Whole electrons as constraints: PH⁺ as its bond stretches, (5e, 5o)

The bond length is set to r = 1.44, 2.9, 3.6 and 4.6 Å. At each point H is the Coulomb Hamiltonian of 5 electrons in the 5 active orbitals of a ²B₁ CASSCF/cc-pVDZ solution, with 5 inner orbitals (3 a₁, 1 b₁, 1 b₂) kept full. This finite model is defined by its integrals in double precision, and its lower bounds say nothing about the continuum.

The active orbitals are rotated to diagonalize their Löwdin population on one side of the bond, A (P), assigned to A if that exceeds ½, and made natural within each side. At 4.6 Å, A has orbitals 1, 2, 3 and 4 of these (C2v labels):
1 (a₁): P 3sσ
2 (b₁): P 3pπ
3 (a₁): P 3pσ
4 (b₂): P 3pπ
5 (a₁): H 1sσ

E(r) is H's lowest doublet eigenvalue, in millihartree (mEh) from −340.964 hartree, and the stretching energy is E(4.6 Å) − E(1.44 Å). Do the density-matrix lower bounds share out fractions of an electron, and what does it buy to forbid that?

Energy bounds are rounded outwards (lower ones down, upper ones up). The gaps and percentages that follow come from the printed numbers, and are rounded up where marked ≤.

⟨H⟩ is linear in the one- and two-electron density matrices (the moments), so its minimum under conditions that every state obeys is a lower bound, here certified in interval arithmetic. The minimizing moments are called the optimum. With annihilators a, occupations n = a†a and their total N, ⟨B†B⟩ ≥ 0 for any linear combination B of monomials aa (D), a†a† (Q) or a†a (G). For aaa (T1) or a†aa (T2), the three-electron terms cancel in ⟨B†B + BB†⟩ ≥ 0. With S_z = S = 1/2, the sum rules are ⟨X(N↑ − 3)⟩ = ⟨X(N↓ − 2)⟩ = ⟨XS₊⟩ = 0 for X = 1 or a†a.

A count K, meaning a sum of occupations with integer coefficients, has integer eigenvalues, so ⟨(K − j)(K − j − 1)⟩ ≥ 0 for every whole j. This cut is linear in the moments. It says that if ⟨K⟩ has the fractional part f, then K's variance is at least f(1 − f), where G only asks for 0.

Full CI gives a numerically exact trial state Ψ, and a stretching energy of 110.433 mEh. Each lower bound below is followed by its gap to the trial energy, as a share of that. N_A counts the active electrons on A, and is listed by its mean and variance (rounded and uncertified).
r | E ≤ | N_A in Ψ | E ≥ by DQG | its N_A | E ≥ by DQG+T1+T2 | its N_A
1.44 Å | −0.165 | 4.007, 0.396 | −2.57 (2.2%) | 4.006, 0.394 | −0.166 (≤ 0.00091%) | 4.007, 0.396
2.9 Å | 102.853 | 4.035, 0.055 | 100.13 (2.5%) | 4.033, 0.053 | 102.850 (0.0027%) | 4.035, 0.055
3.6 Å | 109.232 | 4.005, 0.008 | 106.25 (2.7%) | 4.005, 0.008 | 109.231 (≤ 0.00091%) | 4.005, 0.008
4.6 Å | 110.268 | 4.000, 0.000 | 107.26 (2.7%) | 4.000, 0.000 | 110.267 (≤ 0.00091%) | 4.000, 0.000
At 4.6 Å neither optimum clearly breaks the cut for N_A, but other counts can still be too sharp.

At 4.6 Å, Ψ has the leading weights |21101⟩ 0.9810, |01121⟩ 0.0157, |11021⟩ 0.0029, |21200⟩ 0.0003 (digits are occupations), and the mean occupations 1.97, 1.00, 1.00, 0.04, 1.00. The DQG optimum has 1.95, 1.00, 0.99, 0.06, 1.00. A search over coefficients 0 and ±1 now adds, at first one at a time, cuts that are violated by over 0.001 (n with no arrow counts both spins). Each line describes the optimum under the cuts above it, only the first few are shown, and a sum marked ≈ was taken before rounding. From DQG, each line's cut is the best of up to six tried.

From DQG, where E ≥ 107.26:
K = n₁↓ + n₂↑ + n₃↑ + n₄↑ + n₅↑ − n₁↑ − n₂↓ − n₃↓ − n₄↓ has the mean 1.679 and the variance 0.191, below 0.679×0.321 = 0.218 (in Ψ, 1.663 and 0.231). Imposing ⟨(K − 1)(K − 2)⟩ ≥ 0 gives E ≥ 107.62, with 12% of the gap closed.
K = n₁↑ + n₂↓ + n₄↓ has the mean 1.1662 and the variance 0.1303, below 0.1662×0.8338 = 0.1386 (in Ψ, 1.1686 and 0.1411). Imposing ⟨(K − 1)(K − 2)⟩ ≥ 0 gives E ≥ 107.69, with 14% of the gap closed so far.
K = n₁↑ + n₅↑ − n₁↓ has the mean 0.3199 and the variance 0.2128, below 0.3199×0.6801 = 0.2176 (in Ψ, 0.3352 and 0.2238). Imposing ⟨K(K − 1)⟩ ≥ 0 gives E ≥ 107.84, with 19% of the gap closed so far.
K = n₁↑ + n₃ + n₅ − n₁↓ − n₄↓ has the mean 1.9730 and the variance 0.0165, below 0.9730×0.0270 = 0.0263 (in Ψ, 1.9805 and 0.0223). Imposing ⟨(K − 1)(K − 2)⟩ ≥ 0 gives E ≥ 107.88, with 21% of the gap closed so far.

At 2.9 Å, the orbitals are 1 [P 3sσ, a₁], 2 [P 3pσ, a₁], 3 [P 3pπ, b₁], 4 [P 3pπ, b₂] and 5 [H 1sσ, a₁], with the first 4 on A. Ψ has the leading weights |21101⟩ 0.925, |22100⟩ 0.044, |01121⟩ 0.015, |20102⟩ 0.0098, and the mean occupations 1.96, 1.03, 1.00, 0.04, 0.97. The DQG optimum has 1.95, 1.02, 1.00, 0.06, 0.97.

From DQG, where E ≥ 100.13:
K = n₁↑ + n₃↓ + n₄↓ has the mean 1.100 and the variance 0.073, below 0.100×0.900 = 0.090 (in Ψ, 1.098 and 0.090). Imposing ⟨(K − 1)(K − 2)⟩ ≥ 0 gives E ≥ 100.41, with 10% of the gap closed.
K = n₁↑ + n₅↑ − n₁↓ has the mean 0.3221 and the variance 0.2122, below 0.3221×0.6779 = 0.2184 (in Ψ, 0.3367 and 0.2251). Imposing ⟨K(K − 1)⟩ ≥ 0 gives E ≥ 100.49, with 13% of the gap closed so far.
K = n₁↑ + n₂ + n₅ has the mean 2.9729 and the variance 0.0188, below 0.9729×0.0271 = 0.0264 (in Ψ, 2.9798 and 0.0228). Imposing ⟨(K − 2)(K − 3)⟩ ≥ 0 gives E ≥ 100.53, with 15% of the gap closed so far.

The lower bounds after up to 24 such cuts each (at most 12 a round), with the share of each gap that the cut for N_A alone closes, and that all of them close (– if the search found none violated by over 0.001 at the start, or there was no gap):
r | DQG and cuts | N_A alone | all cuts | DQG+T1+T2 and cuts | N_A alone | all cuts
1.44 Å | −2.57 (2.2%) | – | – | −0.166 (≤ 0.00091%) | – | –
2.9 Å | 100.54 (2.1%) | – | 15% | 102.850 (0.0027%) | – | –
3.6 Å | 106.85 (2.2%) | – | 20% | 109.231 (≤ 0.00091%) | – | –
4.6 Å | 107.90 (2.1%) | – | 21% | 110.267 (≤ 0.00091%) | – | –

At 4.6 Å, DQG with cuts (2.7 s, the whole search included) is still looser than DQG+T1+T2 without (0.5 s). In this orbital space the stretching energy is at least 107.26 − (−0.165) = 107.425 mEh by DQG, and at least 110.267 − (−0.165) = 110.432 by DQG+T1+T2.